Grand potential of free fermions on the prismatic pentagonal lattice with two types of bond at T = 1/2

The infinite prismatic pentagonal lattice has sites A, B and C in each cell (r₁,r₂). With a bare letter meaning cell 0, the bonds of type 1 are the translates of A–C(0,−1), B–C and C–C(1,0); those of type 2 are the translates of A–B and A–B(−1,0). Spinless fermions hop with the one-particle matrix h, whose elements are −2 on type 1 and −1 on type 2, with site energies 2 on A, B and 0 on C measured from the chemical potential. With Boltzmann's constant 1, bound W = 2/3 − T ln 2 − Ω, where Ω is the grand potential per site.

Bounds are rounded outwards (lower ones down, upper ones up), and the gaps between them come from the printed numbers.

Over h's eigenvalues ε, Ω = ⟨ε⟩/2 − T⟨ln 2cosh(ε/2T)⟩. So W is the mean of g(x) = (1/2) ln cosh(√x) over the spectrum of x = h². As a sum of T ln(1 + x/ν²) over Matsubara frequencies ν, g has derivatives of alternating sign. The absolute entries of h map the site weights (2, 2, 3) to (14, 14, 20), at most 7 times as much, so x ≤ 49.

Summing the squares in a row of hᵏ gives the diagonal of h²ᵏ.
At A and B, h²: 2×2² + 2×1² = 10; h⁴: 10² + 6×4² + 2×2² + 2×1² = 206; h⁶: 44² + 36² + 2×23² + 16² + 4×8² + 2×6² + 8×4² + 2×2² + 2×1² = 5012; h⁸: 206² + 2×128² + 2×124² + 2×88² + 2×54² + 2×24² + 2×17² + 8×16² + 2×12² + 13×8² + 2×6² + 2×4² = 132278.
At C, h²: 4×2² = 16; h⁴: 16² + 8×4² + 4×2² = 400; h⁶: 2×56² + 2×44² + 16² + 6×8² + 4×6² + 12×4² = 11120; h⁸: 400² + 2×160² + 2×128² + 4×124² + 2×56² + 4×54² + 10×16² + 4×12² + 8×8² + 4×6² = 327200.

For k = 0, 1, …, the moments mₖ = ⟨xᵏ⟩ begin 1, 12, 812/3, 7048, 197252, 5804312, 532469432/3, 5593243024. The means of (49 − x)xᵏ begin 37, 952/3, 18644/3, 148100, 3861036, 320764432/3.

A Gauss, Radau or Lobatto rule replaces the spectrum by a few weighted nodes with the same moments up to order K, fixing none, one or both ends of x's range as nodes. The others are the roots of a polynomial that is orthogonal under the weight which vanishes at those ends. The rule integrates a Hermite interpolant of g, whose remainder has one sign, so rules with a node at 0 give lower bounds and the others upper bounds.
K = 1: Lobatto gives (37/49) g(0) + (12/49) g(49), so W ≥ 0.772.
   Gauss gives g(12), so W ≤ 1.386.
K = 2: Radau gives (95/203) g(0) + (108/203) g(203/9), so W ≥ 1.078.
   Radau gives 0.9153 g(952/111) + (380/4487) g(49) ≈ 1.0244 + 0.2671, so W ≤ 1.292.
K = 3: Lobatto gives 0.4244 g(0) + 0.550846 g(4661/238) + 0.024739 g(49) ≈ 0 + 1.02798 + 0.07801, so W ≥ 1.105.
   Gauss, from the roots of 3x² − 90x + 268, gives 0.6288 g((45 − √1221)/3) + 0.37122 g((45 + √1221)/3) ≈ 0.3657 + 0.8295, so W ≤ 1.196.
K = 4: Radau, from the roots of 6365x² − 258393x + 2089821, gives 0.34065 g(0) + 0.40529 g(11.15) + 0.25406 g(29.45) ≈ 0 + 0.536 + 0.601, so W ≥ 1.137.
   Radau, from the roots of 290795x² − 7892053x + 18843716, gives 0.5815 g(2.646) + 0.4099 g(24.49) + 0.008620 g(49) ≈ 0.2824 + 0.8722 + 0.0272, so W ≤ 1.182.
K = 5: Lobatto, from the roots of x² − 36.399x + 246.14, gives 0.3127 g(0) + 0.3754 g(8.976) + 0.3084 g(27.42) + 0.003536 g(49) ≈ 0 + 0.4327 + 0.7006 + 0.0112, so W ≥ 1.144.
   Gauss, from the roots of 2135695x³ − 110374800x² + 1411442133x − 2114904756, gives 0.50025 g(1.7228) + 0.3458 g(17.97) + 0.15394 g(31.989) ≈ 0.1724 + 0.6131 + 0.3820, so W ≤ 1.168.

Gaps are relative to the last row's midpoint, W ≈ 1.16, and some odd K are skipped.
K | W ≥ | W ≤ | gap/W
6 | 1.153 | 1.166 | 1.1%
7 | 1.1550 | 1.1609 | 0.51%
8 | 1.1569 | 1.1602 | 0.28%
10 | 1.15770 | 1.15861 | 0.078%
12 | 1.15796 | 1.15824 | 0.024%
14 | 1.158033 | 1.158118 | 0.0073%
16 | 1.158057 | 1.158084 | 0.0023%
18 | 1.1580647 | 1.1580732 | 0.00073%
20 | 1.1580670 | 1.1580697 | 0.00023%
These rules and 20 exact moments took 0.2 s. The high-temperature series begins 3 − 203/18 + 3524/45 − 838321/1260 ≈ −595.3, with growing terms. Over a range of T, K = 8 gives:
T | W ≥ | W ≤
2 | 0.624510 | 0.624511
1 | 0.927258 | 0.927336
1/2 | 1.1569 | 1.1602
1/4 | 1.291 | 1.309
1/8 | 1.360 | 1.394

The derivatives of ½√x tanh(√x/2T) and of √x alternate too. At K = 20, the first gives the energy −0.754191 ≤ ⟨H − μN⟩ ≤ −0.754161 per site, hence for the entropy s = (⟨H − μN⟩ − Ω)/T, 0.167565 ≤ s ≤ 0.167632. The second gives −0.796 ≤ Ω ≤ −0.783 at T = 0.